A moment hierarchy for spins 1/2 on a 25-site fragment of the body-centred cubic lattice

All 25 sites have spin s = 1/2. H = Σ J Sᵢ·Sⱼ over 54 bonds:
J = 1 on 1–2, 1–3, 1–4, 2–5, 2–7, 2–8, 3–5, 3–6, 3–8, 4–7, 4–8, 4–9, 5–10, 5–11, 5–13, 5–14, 6–11, 6–14, 7–12, 7–13, 7–15, 7–16, 8–13, 8–14, 8–16, 9–15, 9–16, 10–17, 10–18, 10–19, 11–17, 11–19, 12–18, 12–20, 12–21, 13–18, 13–19, 13–21, 14–19, 15–20, 15–21, 16–21, 17–22, 18–22, 18–23, 18–24, 19–22, 19–24, 20–23, 21–23, 21–24, 22–25, 23–25, 24–25
It has 3.4×10⁷ states and 12 site symmetries. Enclose its ground-state energy E₀.

Bounds are rounded outwards (lower ones down, upper ones up). Gaps and percentages come from the printed bounds.

Luttinger–Tisza. As a matrix, J + diag(μ) ⪰ 0 for μ = 3 on {1,6,9,17,20,25}, 4 on {2,3,4,10,11,12,14,15,16,22,23,24} and 6 on {5,7,8,13,18,19,21}. Then H + ½Σ μSᵢ² is a sum of squares, and E₀ ≥ −½Σ μ s(s+1) = −½(6×3×0.75 + 12×4×0.75 + 7×6×0.75) ≥ −40.500. With s² instead, unentangled states have ⟨H⟩ ≥ −13.500.

Or split H into solvable pieces and their symmetry images, and add up the minima. S(A) sums the spins on the sites A:
  S₅·S(2,3,10,11,13,14) ≥ −(1/2)×(3 + 1) = −2 [6 images]
  S₁·S(2,3,4) ≥ −(1/2)×(3/2 + 1) = −1.25 [6 images]
So E₀ ≥ −6×2 − 6×1.25 = −19.5. Luttinger–Tisza's optimum would make S₅·S(2,3,10,11,13,14) ≈ −4.5, below its minimum.

Singlets on 1–4, 3–6, 5–14, 7–16, 8–13, 9–15, 10–19, 11–17, 12–21, 18–24, 20–23, 22–25 give E₀ ≤ −12×0.75 = −9.

Matrix-product states of spin 1/2 keeping 10, 30, 100 and 300 multiplets (10 s) certify E₀ ≤ −17.849, −18.077, −18.098 and −18.099. From below, minimize ⟨H⟩ over moments that obey ⟨O†O⟩ ≥ 0 for O in a growing span of operators, and two commutator conditions that any ground state meets. Quadratics are Sᵢ·Sⱼ, Sᵢ×Sⱼ and the symmetric traceless tensors SᵢᵃSⱼᵇ. Gaps are relative to the best trial energy, −18.099:
  the identity and the 25 spins, which is Luttinger–Tisza with the best μ (37 moments, <0.1 s): E₀ ≥ −40.500, gap 124%
  + quadratics on the 54 bonds (367 moments, 0.2 s): E₀ ≥ −18.802, gap 3.9%
  + ⟨[H, Sᵢ·Sⱼ×Sₖ]⟩ = 0 on connected sites, where it needs no new moments (367 moments, 0.1 s): no equation qualifies yet, so no gain
  + ⟨[O†, [H, O]]⟩ ≥ 0 on bonds (420 moments, 0.5 s): no gain at this precision
So −0.7521 ≤ E₀/25 ≤ −0.7239. Entanglement gains at least −13.5 + 18.099 = 4.599, and the enclosure's width, 0.703, is 15% of that.

The quadratics gain 21.698 in reaching −18.802. That bound barely changes without Sᵢ·Sⱼ, falls to −20.982 (10% of the gain lost) without Sᵢ×Sⱼ and barely changes without the tensors.

Uncertified mean ⟨Sᵢ·Sⱼ⟩ in the last relaxation (trial state in brackets), for 96 of the 300 pairs:
  distance 1: −0.414 (−0.406) on 6 pairs like 1–2, −0.391 (−0.371) on 12 pairs like 1–3, −0.324 (−0.306) on 12 pairs like 2–5, −0.338 (−0.329) on 6 pairs like 2–8, −0.322 (−0.315) on 12 pairs like 3–5, −0.309 (−0.298) on 6 pairs like 5–13
  distance 2: 0.231 (0.209) on 12 pairs like 1–5
  distance 3: −0.185 (−0.172) on 12 pairs like 1–10
  distance 4: 0.170 (0.152) on 6 pairs like 1–17
  distance 5: −0.160 (−0.153) on 12 pairs like 1–22
The pieces' gap of 7.7% arises as the trial state's unrounded correlations give S₅·S(2,3,10,11,13,14) ≈ −1.87 against −2 and S₁·S(2,3,4) ≈ −1.15 against −1.25.

With ⟨H⟩ at most the trial energy, quadratics and commutators certify that in any ground state ⟨Sᵢ·Sⱼ⟩, averaged over the 6 pairs like 5–13, is in [−0.352, −0.155], out of [−0.75, 0.25]. Likewise S(S+1) ≤ 26.4, so the total spin is at most 9/2. As no loop is frustrated, Lieb–Mattis does better, and gives exactly 1/2.